Exactly solvable pieces for the spin-1/2 Heisenberg model on a bond-depleted simple cubic lattice, J = (1, 1, 1, 1)

Spins 1/2 sit on an infinite simple cubic lattice with 1/12 of its bonds removed. Its 3D cell has four sites (A, B1, B2, C), and A(1,0,0) is A shifted by (1,0,0) cells. Each cell's eleven bonds form four symmetry classes:
class 1, J₁ = 1: A–A(1,0,0) (making chains)
class 2, J₂ = 1: B1–B1(1,0,0), B2–B2(1,0,0) (making chains)
class 3, J₃ = 1: A–B1, A–B1(0,0,−1), A–B2, A–B2(0,1,0) (making sheets)
class 4, J₄ = 1: B1–C, B1–C(0,1,0), B2–C, B2–C(0,0,−1) (making sheets)
H = Σ J Sᵢ·Sⱼ counts each bond once, with ħ = 1. Bound the ground-state energy per site, e.

Decimal bounds are rounded outwards (lower ones down, upper ones up). Gaps and percentages come from the printed numbers.

Let cₖ be the mean of ⟨S·S⟩ over class k. The classes have 1/4, 1/2, 1 and 1 bonds per site, so e = (1/4)c₁ + (1/2)c₂ + c₃ + c₄. An operator inequality on a small piece, averaged over its symmetry copies, constrains c₁, c₂, c₃ and c₄ in any state. Minimizing e under such constraints gives a lower bound. A piece's sites are numbered as listed, and a sum of spins shares its letter with its quantum number.

Single bonds allow −3/4 ≤ c₁, c₂, c₃, c₄ ≤ 1/4, so e ≥ −33/16, with the optimum c = (−3/4, −3/4, −3/4, −3/4).

Stars.
(a) On the four-arm star {C, B1, B2, B1(0,−1,0), B2(0,0,1)}, K = S₂+S₃+S₄+S₅ and T = S₁+K give S₁·K = (1/2)T(T+1) − (1/2)K(K+1) − 3/8, with minimum −3/2 at (K, T) = (2, 3/2) (next −1 at (1, 1/2), then 0 at (0, 1/2)). Its four bonds of class 4 give 4c₄ ≥ −3/2, which the last optimum's −3 violates.
(b) On the six-arm star {A, B1, B2, A(1,0,0), A(−1,0,0), B1(0,0,−1), B2(0,1,0)}, K = S₂+…+S₇ and T = S₁+K give S₁·K = (1/2)T(T+1) − (1/2)K(K+1) − 3/8, with minimum −2 at (K, T) = (3, 5/2) (next −3/2 at (2, 3/2), then −1 at (1, 1/2)). Its bonds 1–4, 1–5 (class 1) and 1–2, 1–3, 1–6, 1–7 (class 3) give 2c₁ + 4c₃ ≥ −2, which the last optimum's −9/2 violates.
(c) The six-arm star {B1, A, C, A(0,0,1), B1(1,0,0), B1(−1,0,0), C(0,1,0)} has the levels of (b). Its bonds 1–5, 1–6 (class 2), 1–2, 1–4 (class 3) and 1–3, 1–7 (class 4) give 2c₂ + 2c₃ + 2c₄ ≥ −2, which the last optimum's −9/2 violates.
By (a), (b) and (c), e = (1/8)(4c₄) + (1/8)(2c₁ + 4c₃) + (1/4)(2c₂ + 2c₃ + 2c₄) ≥ −3/16 − 1/4 − 1/2 = −15/16, now at c = (−1/2, −3/8, −1/4, −3/8).

Complete multipartite pieces.
(d) On the square {A, C, B1, B2} (opposite corners first), K = S₁+S₂, L = S₃+S₄ and T = K+L give K·L = (1/2)T(T+1) − (1/2)L(L+1) − (1/2)K(K+1), with minimum −2 at (K, L, T) = (1, 1, 0) (next −1 at (1, 1, 1)). Its bonds 1–3, 1–4 (class 3) and 2–3, 2–4 (class 4) give 2c₃ + 2c₄ ≥ −2, which the last optimum's −5/4 satisfies.
They gain nothing, as c = (−1/2, −3/8, −1/4, −3/8) still satisfies both inequalities kept for these pieces. The other is c₁ + c₂ + 2c₃ ≥ −2, from equal weights on the square {A, B1(1,0,0), B1, A(1,0,0)} (opposite corners first).

Trial states give upper bounds.
Put B1 and B2 down and A and C up, reversing with each step along the first axis. Then 1 of 1, 2 of 2, 4 of 4 and 4 of 4 bonds are antiparallel, so c = (−1/4, −1/4, −1/4, −1/4) and e ≤ −11/16 = −0.6875.
On each antiparallel bond, with i up and j down, now apply exp(−2iθ SˣᵢSʸⱼ), and write s = sin θ, u = cos θ. These gates commute, and a partner of spin S shortens a site's mean spin by u^(2S). Summing 2S over a site's partners gives m = 6 (A, B1, B2) and 4 (C). With g = uᵐ⁻¹, a gated bond's ⟨S·S⟩ is multiplied by gᵢgⱼ + s(gᵢ + gⱼ):
  c₁ = −(1/4)u¹⁰ − (1/2)su⁵
  c₂ = −(1/4)u¹⁰ − (1/2)su⁵
  c₃ = −(1/4)u¹⁰ − (1/2)su⁵
  c₄ = −(1/4)u⁸ − (1/4)su³ − (1/4)su⁵
At s = 0.19, c ≈ (−0.29467, −0.29467, −0.29467, −0.30409) and e ≤ −0.8197.

Each row keeps the pieces above it, except in the last column. Gaps run from the exact fractions above to the −0.8197 of the gated state, relative to its magnitude.
pieces added | inequalities kept for these pieces (the strongest for each left side) | e ≥ | gap | e ≥ from these and single bonds
single bonds | 8 | −2.0625 | 152% | −2.0625
stars | 21 | −0.9375 | 14% | −0.9375
complete multipartite pieces | 2 | −0.9375 | 14% | −1.5625
The last column also rests on:
  for complete multipartite pieces, e = (1/4)c₁ + (1/2)c₂ + (1/2)(2c₃ + 2c₄) ≥ −3/16 − 3/8 − 1 = −25/16
Of the inequalities kept in all rows together, 18 aren't printed above, as no bound in the table needs them.

So −0.9375 ≤ e ≤ −0.8197. The gated state leaves slack 0.2836 in (a), 0.2320 in (b) and 0.2131 in (c). Multiplied by 1/8, 1/8 and 1/4, that is 30%, 25% and 45% of the gap of 0.1178. With e ≤ −0.8197, single bonds and the lettered inequalities force −0.736 ≤ c₂ ≤ 0.236; −0.625 ≤ c₃ ≤ 0.111; −0.375 ≤ c₄ ≤ −0.139.

Varying J₃ alone also uses:
  2c₁ ≥ −1, from equal weights on the two-arm star {A, A(1,0,0), A(−1,0,0)}
  4c₃ ≥ −3/2, from equal weights on the four-arm star {A, B1, B2, B1(0,0,−1), B2(0,1,0)}
  2c₂ + 2c₄ ≥ −3/2, from equal weights on the four-arm star {B1, C, B1(1,0,0), B1(−1,0,0), C(0,1,0)}
The bound is then a broken line:
J₃ | optimal c | e ≥
0 to 1 | (−1/2, −3/8, −1/4, −3/8) | −11/16 − (1/4)J₃
1 to 2 | (−1/4, −1/4, −3/8, −3/8) | −9/16 − (3/8)J₃